Shifting the density of four strictly correlated atoms on 7 sites of a square lattice

A finite lattice model has four atoms, at most one per site. The sites are A (0,0), B (1,0), C (0,1), D (1,1), E (0,2), F (1,2), G (0,3):

  A B
  C D
  E F
  G

The soft-core pair energy 100/(1 + r⁶/64) is rounded to w = 98, 89, 50, 34, 8, 6 at squared distances r² = 1, 2, 4, 5, 9, 10. For 0 ≤ x ≤ 0.7 the mean occupations are ρ = A 0.7, B 0.6, C 0.2 + x, D 1 − x, E 0.2 + x, F 0.6, G 0.7 − x. A plan is a mixture of configurations (lists of occupied sites) with these means, and V(x) is the least mean repulsion of any plan.

The pair energies are
   B  C  D  E  F  G
A 98 98 89 50 34  8
B    89 98 34 50  6
C       98 98 89 50
D          89 98 34
E             98 98
F                89

Lower bounds. For a potential u on the sites, let c be the least of repulsion minus summed u over the 35 configurations. Averaging over a plan gives V(x) ≥ c + Σ u_i ρ_i(x), a line of slope u_C + u_E − u_D − u_G. Each u below is optimal at the stated x, and a configuration that attains c is in brackets.
1. At x = 0, u = (106, 115, 148, 209, 106, 134, 0) has c = 467 − 564 = −97 (ABDF) and Σuρ = 483.4 + 45x, so V ≥ 386.4 + 45x.
2. At x = 0.7, u = (138, 129, 232, 177, 138, 129, 0) has c = 467 − 637 = −170 (ABCE) and Σuρ = 502.4 + 193x, so V ≥ 332.4 + 193x.
3. Lines 1 and 2 cross at x ≈ 0.36, where u = (85, 83, 179, 177, 131, 129, 0) has c = 364 − 428 = −64 (ABEF) and Σuρ = 425.7 + 133x, so V ≥ 361.7 + 133x.
4. Lines 1 and 3 cross at x ≈ 0.28, where u = (112, 110, 154, 204, 106, 129, 0) has c = 333 − 426 = −93 (ABDG) and Σuρ = 477.8 + 56x, so V ≥ 384.8 + 56x.
5. Lines 2 and 3 cross at x ≈ 0.49, where u = (92, 83, 186, 177, 138, 129, 0) has c = 364 − 442 = −78 (ABEF) and Σuρ = 433.4 + 147x, so V ≥ 355.4 + 147x.
6. Lines 1 and 4 cross at x ≈ 0.15, where u = (112, 115, 154, 209, 106, 134, 0) has c = 467 − 570 = −103 (ABDF) and Σuρ = 488.8 + 51x, so V ≥ 385.8 + 51x.

Upper bounds. At both ends, and wherever the highest line changes, a plan attains it:
x = 0: 0.3 ADFG + 0.2 ABDG + 0.2 BCDG + 0.1 ABDF + 0.1 ADEF + 0.1 BDEF costs 0.3·352 + 0.2·333 + 0.2·375 + 0.1·467 + 0.1·458 + 0.1·467 = 386.4.
Lines 1 and 6, x = 0.6/6 = 0.1: 0.3 BCDG + 0.2 ADEF + 0.2 ADFG + 0.1 ABDF + 0.1 ABDG + 0.1 ABEF costs 0.3·375 + 0.2·458 + 0.2·352 + 0.1·467 + 0.1·333 + 0.1·364 = 390.9.
Lines 6 and 4, x = 1/5 = 0.2: 0.3 BCDG + 0.2 ABEF + 0.2 ADEF + 0.1 ABDG + 0.1 ACDF + 0.1 ADFG costs 0.3·375 + 0.2·364 + 0.2·458 + 0.1·333 + 0.1·506 + 0.1·352 = 396.
Lines 4 and 3, x = 23.1/77 = 0.3: 0.3 ABEF + 0.3 BCDG + 0.2 ADEF + 0.1 ACDF + 0.1 ACDG costs 0.3·364 + 0.3·375 + 0.2·458 + 0.1·506 + 0.1·377 = 401.6.
Lines 3 and 5, x = 6.3/14 = 0.45: 0.3 ABEF + 0.25 ACDG + 0.15 BCDE + 0.15 BCEF + 0.1 ACDF + 0.05 ADEF costs 0.3·364 + 0.25·377 + 0.15·506 + 0.15·458 + 0.1·506 + 0.05·458 = 421.55.
Lines 5 and 2, x = 23/46 = 0.5: 0.3 ABEF + 0.2 ACDG + 0.2 BCDE + 0.1 ACDF + 0.1 ACEF + 0.1 BCEF costs 0.3·364 + 0.2·377 + 0.2·506 + 0.1·506 + 0.1·467 + 0.1·458 = 428.9.
x = 0.7: 0.4 ACEF + 0.3 BCDE + 0.1 ABCE + 0.1 ABCF + 0.1 ABEF costs 0.4·467 + 0.3·506 + 0.1·467 + 0.1·458 + 0.1·364 = 467.5.
Mixing neighbouring plans attains it in between, so V is exact throughout. Its greatest sag below its end-to-end chord is 19.56, and relative to that the largest gap was 38% with 2 lines, 7.6% with 3, 2.7% with 4 and 1.4% with 5.

At a kink two potentials are optimal, so their difference stops a combination of counts n from fluctuating:
x | slope | in every optimal plan
0.1 | 45 → 51 | n(AC) = 1
0.2 | 51 → 56 | n(BDF) = 2
0.3 | 56 → 133 | 52n(CE) + 27n(FG) = 79
0.45 | 133 → 147 | n(ACE) = 2
0.5 | 147 → 193 | n(ABC) = 2
For any bias b between 56 and 133, V(x) − bx is least at x = 0.3.